LiH³⁺ at a bond length of 0.6: a lower bound from the local energy of a combination of Slater functions

An electron moves around these fixed nuclei, with positions (x, y, z) in bohr:
  1: charge 3 at (0, 0, −0.021)
  2: charge 1 at (0, 0, 0.579)
E is the ground-state energy. In atomic units, without the constant repulsion between the nuclei, H = −∇²/2 + V, where V is the sum over the nuclei of −(charge)/(distance from the nucleus). Write Δ for ∇².
A variational calculation with many Gaussians gives E ≈ −6.136 (computed). The task is to prove a lower bound without a basis set.

Terms that are alike share a coefficient, and are written as sums:
  Σ is over all the nuclei
  Σ_A is over nucleus 1
  Σ_B is over nucleus 2
  Σ_K is over the pair (1, 2), 0.60 apart
Inside a sum, a is the electron's distance from the first nucleus and b from the second. So |∇a| = 1 and Δa = 2/a, and c = ∇a·∇b is the cosine of the angle between the directions to the two nuclei. Also r² = x² + y² + z².

For a positive function P, which may have cusps but no kink across a surface, the local energy of φ = P is
  W = Hφ/φ = V − ΔP/(2P).
For any state ψ, integration by parts gives ⟨ψ|H − W|ψ⟩ = ∫|∇ψ − ψ∇φ/φ|²/2 ≥ 0, so E ≥ inf W (Barta's inequality). If P is a linear combination of fixed functions, W ≥ a given bound is one linear constraint on the coefficients for each point, so the best bound comes from linear programs, and needs no integrals. Only a few constraints are active. Adding a multiple of f to P changes W at the rate ((V − W)f − Δf/2)/P. The sum of these rates, weighted by the active constraints' Lagrange multipliers, is the rate at which the best bound starts to change, so it gives the coefficient's sign. The exception is an f that outgrows P far away, as a negative coefficient would then make P negative. Limits are for ε → 0⁺. Where W diverges, the constraint is that its leading coefficient is not negative, and the rates are those of that coefficient. The rates use the printed coefficients. Multipliers and optimized values are only computed. The multipliers add up to 1, apart from those where W diverges, and negligible ones are left out. “Proved” means that P > 0 and W ≥ the bound were verified for all configurations by interval arithmetic on boxes, with 1/r as a coordinate far away, and with each pole bounded through its coefficient. Proved bounds are rounded down, and the gaps and their percentages come from the bounds and E as printed.

Far away, W tends to −k²/2 if P falls off as exp(−kr), so the bound can only approach E if k ≤ √(−2E) ≈ 3.50. Start with equal orbitals on all the nuclei, P = Σ(exp(−3.3a)). At a nucleus, W has a pole with coefficient 3.3/P minus the charge. For one nucleus of each kind:
  nucleus 1: P ≈ 1.138, coefficient −0.100
  nucleus 2: P ≈ 1.138, coefficient 1.900
A negative pole leaves W unbounded below, so this gives no bound.

Each new term comes from a scan of simple ones, with exponents and constants sized from the variational calculation. Every candidate in turn is added, with all the coefficients roughly optimized, and is set aside if that fails or makes them very large. One of the rest is picked by how close its bound comes to the computed E, with a penalty for a long formula. The other candidates shown are sampled afterwards, favouring those that gain, but leaving out any that beat it or nearly tie. Pairs of the candidates shown are tried too, though some may be skipped. A pair is kept only if it looks clearly better than those tried that include the term picked and have no tiny coefficient. The search also tries dropping a term that it added earlier. These tries are reported only when they are adopted.

Round 1. About 55 candidates are tried for a term βf, including these:
  f = z² exp(−6√(0.2 + r²)), Δf = (2 + 36r²z²/(0.2 + r²) + 6r²z²/((0.2 + r²)√(0.2 + r²)) − 42z²/√(0.2 + r²)) exp(−6√(0.2 + r²)).
  f = Σ_B(exp(−3.3a)/(1 + a)), Δf = Σ_B((−6.6/(a(1 + a)) + 10.89/(1 + a) − 2/(a(1 + a)²) + 6.6/(1 + a)² + 2/(1 + a)³) exp(−3.3a)).
  f = Σ_K(exp(−3.3b)/(1 + a)), Δf = Σ_K((−6.6/(b(1 + a)) + 10.89/(1 + a) − 2/(a(1 + a)²) + 6.6c/(1 + a)² + 2/(1 + a)³) exp(−3.3b)).
  f = Σ_B(exp(−6a)), Δf = Σ_B((36 − 12/a) exp(−6a)).
  f = Σ_K((a − b) exp(−3.3a)), Δf = Σ_K((2/a − 6.6(a − b)/a − 2/b + 6.6(c − 1) + 10.89(a − b)) exp(−3.3a)).
  f = Σ_K(exp(−3.3a)/(0.5 + b)), Δf = Σ_K((−6.6/(a(0.5 + b)) + 10.89/(0.5 + b) − 2/(b(0.5 + b)²) + 6.6c/(0.5 + b)² + 2/(0.5 + b)³) exp(−3.3a)).
  f = Σ_K(exp(−3.3a)/(1 + b)), Δf = Σ_K((−6.6/(a(1 + b)) + 10.89/(1 + b) − 2/(b(1 + b)²) + 6.6c/(1 + b)² + 2/(1 + b)³) exp(−3.3a)).
With all the coefficients optimized again:
  f | best β | bound
  z² exp(−6√(0.2 + r²)) | no bound
  Σ_B(exp(−3.3a)/(1 + a)) | −0.66 | −8.0
  Σ_K(exp(−3.3b)/(1 + a)) | −0.42 | −9.4
  Σ_B(exp(−6a)) | no bound
  Σ_K((a − b) exp(−3.3a)) | −0.12 | −9.7
  Σ_K(exp(−3.3a)/(0.5 + b)) | 1.2 | −7.1
  Σ_K(exp(−3.3a)/(1 + b)) | 2.9 | −6.9
Keep Σ_K(exp(−3.3a)/(1 + b)), so that P = Σ(exp(−3.3a)) + β Σ_K(exp(−3.3a)/(1 + b)).
With β = 3, E ≥ −6.88 is proved, which leaves a gap of 0.74 to the computed E.
At the optimum, the active constraint is:
  (1) (0.51, 0, 0.09), 0.52 from nucleus 1: multiplier 1

Round 2. About 50 candidates are tried for a term γf, including these:
  f = Σ_B(exp(−3.3a)/(1 + a)).
  f = Σ_K(ab exp(−1.65a − 1.65b)), Δf = Σ_K((2a/b + 2b/a − 3.3a(2 + c) − 3.3b(2 + c) + 2c + 5.445ab(1 + c)) exp(−1.65a − 1.65b)). It outgrows P far away, so γ ≥ 0.
  f = Σ_K((a + b) exp(−1.65a − 1.65b)), Δf = Σ_K((2/a − 3.3(a + b)/a + 2/b − 3.3(a + b)/b − 6.6(1 + c) + 5.445(1 + c)(a + b)) exp(−1.65a − 1.65b)). It outgrows P far away, so γ ≥ 0.
  f = Σ_K(exp(−1.65a − 1.65b)), Δf = Σ_K((−3.3/a − 3.3/b + 5.445(1 + c)) exp(−1.65a − 1.65b)).
With all the coefficients optimized again:
  f | rate at (1) | best γ | bound
  Σ_B(exp(−3.3a)/(1 + a)) | −0.24 | −0.66 | −6.64
  Σ_K(ab exp(−1.65a − 1.65b)) | 0.19 | 0.34 | −6.82
  Σ_K((a + b) exp(−1.65a − 1.65b)) | 0.67 | 0.18 | −6.79
  Σ_K(exp(−1.65a − 1.65b)) | 0.22 | 0.23 | −6.84
Keep Σ_B(exp(−3.3a)/(1 + a)), so that P = Σ(exp(−3.3a)) + β Σ_K(exp(−3.3a)/(1 + b)) + γ Σ_B(exp(−3.3a)/(1 + a)).
With γ = −0.65 and β = 1.3, E ≥ −6.65 is proved, which leaves a gap of 0.51.
At the optimum, the active constraints are:
  (1) (0.43, 0, 0.09), 0.44 from nucleus 1: multiplier 1
  (2) (ε, 0, 0.579), on nucleus 2: the coefficient of 1/ε in W, multiplier 0.1

Round 3. So far k = 3.3. Try other values in P = Σ(exp(−ka)) + β Σ_K(exp(−ka)/(1 + b)) + γ Σ_B(exp(−ka)/(1 + a)), optimizing the coefficients for each:
  k = 2.5: no bound
  k = 2.8: no bound
  k = 3: set aside (meaning that the optimization failed, or made a coefficient far larger)
  k = 3.2: −6.54
  k = 3.3: −6.64
  k = 3.5: −6.88
Keep k = 3.2, so that P = Σ(exp(−3.2a)) + β Σ_K(exp(−3.2a)/(1 + b)) + γ Σ_B(exp(−3.2a)/(1 + a)).
With γ = −0.64 and β = 1.8, E ≥ −6.55 is proved, which leaves a gap of 0.41.
At the optimum, the active constraints are:
  (1) (0.39, 0, 0.02), 0.39 from nucleus 1: multiplier 0.83
  (2) (0, 0, −0.23), 0.21 from nucleus 1: multiplier 0.17
  (3) (ε, 0, 0.579), on nucleus 2: the coefficient of 1/ε in W, multiplier 0.11

Round 4. About 50 candidates are tried for a term δf, including these:
  f = Σ_A(a² exp(−3.2a)), Δf = Σ_A((6 − 19.2a + 10.24a²) exp(−3.2a)). It outgrows P far away, so δ ≥ 0.
  f = Σ_B(exp(−10a)), Δf = Σ_B((100 − 20/a) exp(−10a)).
  f = exp(−3.2√(0.2 + r²)), Δf = (10.24r²/(0.2 + r²) + 3.2r²/((0.2 + r²)√(0.2 + r²)) − 9.6/√(0.2 + r²)) exp(−3.2√(0.2 + r²)).
  f = Σ_B(a exp(−6a)), Δf = Σ_B((2/a − 24 + 36a) exp(−6a)).
  f = Σ_B(a exp(−3.2a)), Δf = Σ_B((2/a − 12.8 + 10.24a) exp(−3.2a)). It outgrows P far away, so δ ≥ 0.
  f = z² exp(−6√(0.5 + r²)), Δf = (2 + 36r²z²/(0.5 + r²) + 6r²z²/((0.5 + r²)√(0.5 + r²)) − 42z²/√(0.5 + r²)) exp(−6√(0.5 + r²)).
With all the coefficients optimized again:
  f | rates at (1), (2), (3) | weighted sum | best δ | bound
  Σ_A(a² exp(−3.2a)) | −0.18, −0.77, −0.069 | −0.29 | no gain (meaning under about 1% of what is left to gain)
  Σ_B(exp(−10a)) | −0.063, −0.013, 12 | 1.3 | 0.15 | −6.43
  exp(−3.2√(0.2 + r²)) | 0.48, −0.23, −0.13 | 0.35 | no gain
  Σ_B(a exp(−6a)) | −0.089, −0.081, −1.3 | −0.23 | −0.67 | −6.41
  Σ_B(a exp(−3.2a)) | −0.054, −0.44, −1.3 | −0.26 | no gain
  z² exp(−6√(0.5 + r²)) | −0.012, −0.0010, −0.0018 | −0.010 | −4.4 | −6.51
Keep Σ_B(a exp(−6a)), so that P = Σ(exp(−3.2a)) + β Σ_K(exp(−3.2a)/(1 + b)) + γ Σ_B(exp(−3.2a)/(1 + a)) + δ Σ_B(a exp(−6a)).
With δ = −0.7, γ = −0.76 and β = 1.4, E ≥ −6.42 is proved, which leaves a gap of 0.28.
At the optimum, the active constraints are:
  (1) (0.39, 0, 0.04), 0.39 from nucleus 1: multiplier 0.94
  (2) (0.17, 0, 0.5), 0.19 from nucleus 2: multiplier 0.06

Round 5. About 50 candidates are tried for a term ηf, including these:
  f = exp(−6√(0.5 + r²)), Δf = (36r²/(0.5 + r²) + 6r²/((0.5 + r²)√(0.5 + r²)) − 18/√(0.5 + r²)) exp(−6√(0.5 + r²)).
  f = Σ_K(exp(−0.64a − 2.56b)), Δf = Σ_K((−1.28/a − 5.12/b + 0.4096(17 + 8c)) exp(−0.64a − 2.56b)).
  f = z exp(−6√(0.2 + r²)), Δf = (36r²z/(0.2 + r²) + 6r²z/((0.2 + r²)√(0.2 + r²)) − 30z/√(0.2 + r²)) exp(−6√(0.2 + r²)).
  f = Σ_K(exp(−3.2a − 1.6b)), Δf = Σ_K((−6.4/a − 3.2/b + 2.56(5 + 4c)) exp(−3.2a − 1.6b)).
  f = Σ_A(exp(−6a)), Δf = Σ_A((36 − 12/a) exp(−6a)).
  f = z exp(−6√(0.5 + r²)), Δf = (36r²z/(0.5 + r²) + 6r²z/((0.5 + r²)√(0.5 + r²)) − 30z/√(0.5 + r²)) exp(−6√(0.5 + r²)).
  f = exp(−3.2√(0.2 + r²)).
With all the coefficients optimized again:
  f | rates at (1), (2) | weighted sum | best η | bound
  exp(−6√(0.5 + r²)) | 0.045, −0.018 | 0.041 | 1.2 | −6.372
  Σ_K(exp(−0.64a − 2.56b)) | −0.35, 5.8 | 0.019 | no gain
  z exp(−6√(0.2 + r²)) | 0.024, 0.063 | 0.026 | no gain
  Σ_K(exp(−3.2a − 1.6b)) | −0.15, 1.0 | −0.081 | −0.46 | −6.401
  Σ_A(exp(−6a)) | −0.89, −0.80 | −0.88 | −0.029 | −6.391
  z exp(−6√(0.5 + r²)) | 0.0058, 0.023 | 0.0068 | no gain
  exp(−3.2√(0.2 + r²)) | 0.51, −0.37 | 0.46 | 0.056 | −6.394
Keep exp(−6√(0.5 + r²)), so that P = Σ(exp(−3.2a)) + β Σ_K(exp(−3.2a)/(1 + b)) + γ Σ_B(exp(−3.2a)/(1 + a)) + δ Σ_B(a exp(−6a)) + η exp(−6√(0.5 + r²)).
With η = 1.2, δ = −0.6, γ = −0.76 and β = 1.2, E ≥ −6.38 is proved, which leaves a gap of 0.24.
At the optimum, the active constraints are:
  (1) (0, 0, −0.183), 0.16 from nucleus 1: multiplier 0.53
  (2) (0.36, 0, 0.13), 0.39 from nucleus 1: multiplier 0.39
  (3) (0.14, 0, 0.48), 0.17 from nucleus 2: multiplier 0.08

Round 6. About 50 candidates are tried for a term ζf, including these:
  f = Σ_B(exp(−3.2a)), Δf = Σ_B((10.24 − 6.4/a) exp(−3.2a)).
  f = Σ_A(exp(−6a)).
  f = Σ_A(a² exp(−6a)), Δf = Σ_A((6 − 36a + 36a²) exp(−6a)).
  f = Σ_K(exp(−0.64a − 2.56b)).
With all the coefficients optimized again:
  f | rates at (1), (2), (3) | weighted sum | best ζ | bound
  Σ_B(exp(−3.2a)) | −1.2, −0.71, 8.6 | −0.22 | −0.22 | −6.340
  Σ_A(exp(−6a)) | 2.0, −0.93, −0.93 | 0.62 | 0.12 | −6.315
  Σ_A(a² exp(−6a)) | −0.32, 0.13, 0.0050 | −0.12 | −0.44 | −6.342
  Σ_K(exp(−0.64a − 2.56b)) | −1.4, −0.27, 6.6 | −0.32 | −0.091 | −6.356
Some of their pairs, including the one that looked best, as ζf + κg:
  f | g | best ζ, κ | bound
  Σ_B(exp(−3.2a)) | Σ_K(exp(−0.64a − 2.56b)) | −1.2, 0.48 | −6.285
  Σ_B(exp(−3.2a)) | Σ_A(a² exp(−6a)) | −0.15, −0.25 | −6.336
  Σ_A(exp(−6a)) | Σ_K(exp(−0.64a − 2.56b)) | 0.14, 0.053 | −6.311
  Σ_B(exp(−3.2a)) | Σ_A(exp(−6a)) | −0.068, 0.11 | −6.314
Keep Σ_B(exp(−3.2a)) and Σ_K(exp(−0.64a − 2.56b)), so that P = Σ(exp(−3.2a)) + β Σ_K(exp(−3.2a)/(1 + b)) + γ Σ_B(exp(−3.2a)/(1 + a)) + δ Σ_B(a exp(−6a)) + η exp(−6√(0.5 + r²)) + ζ Σ_B(exp(−3.2a)) + κ Σ_K(exp(−0.64a − 2.56b)).
With κ = 0.5, ζ = −1.2, η = 1.2, δ = 0.05, γ = 0.035 and β = 0.45, E ≥ −6.289 is proved, which leaves a gap of 0.15.
At the optimum, the active constraints are:
  (1) (0.39, 0, 0.22), 0.46 from nucleus 1: multiplier 0.82
  (2) (0, 0, −0.1), 0.079 from nucleus 1: multiplier 0.14
  (3) (0, 0, 0.78), 0.20 from nucleus 2: multiplier 0.04
  (4) (ε, 0, 0.579), on nucleus 2: the coefficient of 1/ε in W, multiplier 0.025

Round 7. The term Σ_B(exp(−3.2a)/(1 + a)) now adds little, as the others alone can reach −6.286.
Drop it, so that P = Σ(exp(−3.2a)) + β Σ_K(exp(−3.2a)/(1 + b)) + δ Σ_B(a exp(−6a)) + η exp(−6√(0.5 + r²)) + ζ Σ_B(exp(−3.2a)) + κ Σ_K(exp(−0.64a − 2.56b)).
With κ = 0.47, ζ = −1.147, η = 1.3, δ = 0.01 and β = 0.45, E ≥ −6.289 is proved, which leaves a gap of 0.15.
At the optimum, the active constraints are:
  (1) (0.39, 0, 0.22), 0.46 from nucleus 1: multiplier 0.83
  (2) (0, 0, −0.11), 0.089 from nucleus 1: multiplier 0.14
  (3) (0, 0, 0.73), 0.15 from nucleus 2: multiplier 0.03

Round 8. About 45 candidates are tried for a term γf, including these:
  f = z exp(−3.2√(0.5 + r²))/(0.5 + r²), Δf = (−16z/((0.5 + r²)√(0.5 + r²)) − 10z/(0.5 + r²)² + 10.24r²z/(0.5 + r²)² + 16r²z/((0.5 + r²)²√(0.5 + r²)) + 8r²z/(0.5 + r²)³) exp(−3.2√(0.5 + r²)).
  f = Σ_K(exp(−3.2b)/(0.5 + a)), Δf = Σ_K((−6.4/(b(0.5 + a)) + 10.24/(0.5 + a) − 2/(a(0.5 + a)²) + 6.4c/(0.5 + a)² + 2/(0.5 + a)³) exp(−3.2b)).
  f = z exp(−3.2√(0.2 + r²))/(0.2 + r²), Δf = (−16z/((0.2 + r²)√(0.2 + r²)) − 10z/(0.2 + r²)² + 10.24r²z/(0.2 + r²)² + 16r²z/((0.2 + r²)²√(0.2 + r²)) + 8r²z/(0.2 + r²)³) exp(−3.2√(0.2 + r²)).
  f = Σ_B(a exp(−10a)), Δf = Σ_B((2/a − 40 + 100a) exp(−10a)).
  f = Σ_K(exp(−2.56a − 0.64b)), Δf = Σ_K((−5.12/a − 1.28/b + 0.4096(17 + 8c)) exp(−2.56a − 0.64b)).
With all the coefficients optimized again:
  f | rates at (1), (2), (3) | weighted sum | best γ | bound
  z exp(−3.2√(0.5 + r²))/(0.5 + r²) | 0.51, 0.18, −0.037 | 0.45 | 0.24 | −6.196
  Σ_K(exp(−3.2b)/(0.5 + a)) | −0.49, −3.4, 20 | −0.28 | −0.22 | −6.249
  z exp(−3.2√(0.2 + r²))/(0.2 + r²) | 1.8, −1.1, −0.72 | 1.3 | 0.043 | −6.256
  Σ_B(a exp(−10a)) | −0.13, −0.035, 4.8 | 0.031 | no gain
  Σ_K(exp(−2.56a − 0.64b)) | 0.431, −2.14, −1.02 | 0.028 | no gain
Keep z exp(−3.2√(0.5 + r²))/(0.5 + r²), so that P = Σ(exp(−3.2a)) + β Σ_K(exp(−3.2a)/(1 + b)) + δ Σ_B(a exp(−6a)) + η exp(−6√(0.5 + r²)) + ζ Σ_B(exp(−3.2a)) + κ Σ_K(exp(−0.64a − 2.56b)) + γz exp(−3.2√(0.5 + r²))/(0.5 + r²).
With γ = 0.24, κ = 0.35, ζ = −1.086, η = 1.9, δ = 0.01 and β = 0.404, E ≥ −6.197 is proved, which leaves a gap of 0.061.
At the optimum, the active constraints are:
  (1) (0.41, 0, 0.39), 0.45 from nucleus 2: multiplier 0.42
  (2) (0.17, 0, 0), 0.17 from nucleus 1: multiplier 0.37
  (3) (0, 0, −0.53), 0.51 from nucleus 1: multiplier 0.2
  (4) (0, 0, 0.68), 0.10 from nucleus 2: multiplier 0.01

Round 9. The term Σ_B(a exp(−6a)) now adds little, as the others alone can reach −6.197.
Drop it, so that P = Σ(exp(−3.2a)) + β Σ_K(exp(−3.2a)/(1 + b)) + η exp(−6√(0.5 + r²)) + ζ Σ_B(exp(−3.2a)) + κ Σ_K(exp(−0.64a − 2.56b)) + γz exp(−3.2√(0.5 + r²))/(0.5 + r²).
With γ = 0.24, κ = 0.35, ζ = −1.085, η = 1.8 and β = 0.395, E ≥ −6.199 is proved, which leaves a gap of 0.063.
At the optimum, the active constraints are:
  (1) (0.39, 0, 0.4), 0.43 from nucleus 2: multiplier 0.4
  (2) (0.173, 0, 0.003), 0.17 from nucleus 1: multiplier 0.38
  (3) (0, 0, −0.52), 0.50 from nucleus 1: multiplier 0.2
  (4) (0, 0, 0.77), 0.19 from nucleus 2: multiplier 0.02

Round 10. About 40 candidates are tried for a term δf, including these:
  f = Σ_K(exp(−3.2b)/(0.5 + a)).
  f = Σ_B(exp(−6a)).
  f = Σ_B(a² exp(−6a)), Δf = Σ_B((6 − 36a + 36a²) exp(−6a)).
  f = z² exp(−6√(0.5 + r²)).
With all the coefficients optimized again:
  f | rates at (1), (2), (3), (4) | weighted sum | best δ | bound
  Σ_K(exp(−3.2b)/(0.5 + a)) | 0.68, −1.9, −0.60, 14 | −0.29 | −0.058 | −6.191
  Σ_B(exp(−6a)) | −1.5, −0.71, −0.072, 17 | −0.54 | −0.0060 | −6.196
  Σ_B(a² exp(−6a)) | 0.32, −0.11, −0.032, −0.52 | 0.069 | 0.30 | −6.189
  z² exp(−6√(0.5 + r²)) | 0.019, −0.016, 0.066, 0.024 | 0.015 | 1.7 | −6.180
Keep z² exp(−6√(0.5 + r²)), so that P = Σ(exp(−3.2a)) + β Σ_K(exp(−3.2a)/(1 + b)) + η exp(−6√(0.5 + r²)) + ζ Σ_B(exp(−3.2a)) + κ Σ_K(exp(−0.64a − 2.56b)) + γz exp(−3.2√(0.5 + r²))/(0.5 + r²) + δz² exp(−6√(0.5 + r²)).
With δ = 1.7, γ = 0.32, κ = 0.28, ζ = −1.047, η = 2.3 and β = 0.392, E ≥ −6.182 is proved, which leaves a gap of 0.046.

In all, P = Σ(exp(−3.2a)) + 0.392 Σ_K(exp(−3.2a)/(1 + b)) + 2.3 exp(−6√(0.5 + r²)) − 1.047 Σ_B(exp(−3.2a)) + 0.28 Σ_K(exp(−0.64a − 2.56b)) + 0.32z exp(−3.2√(0.5 + r²))/(0.5 + r²) + 1.7z² exp(−6√(0.5 + r²))
gives E ≥ −6.182. The gap is 0.75% of the binding energy, −E.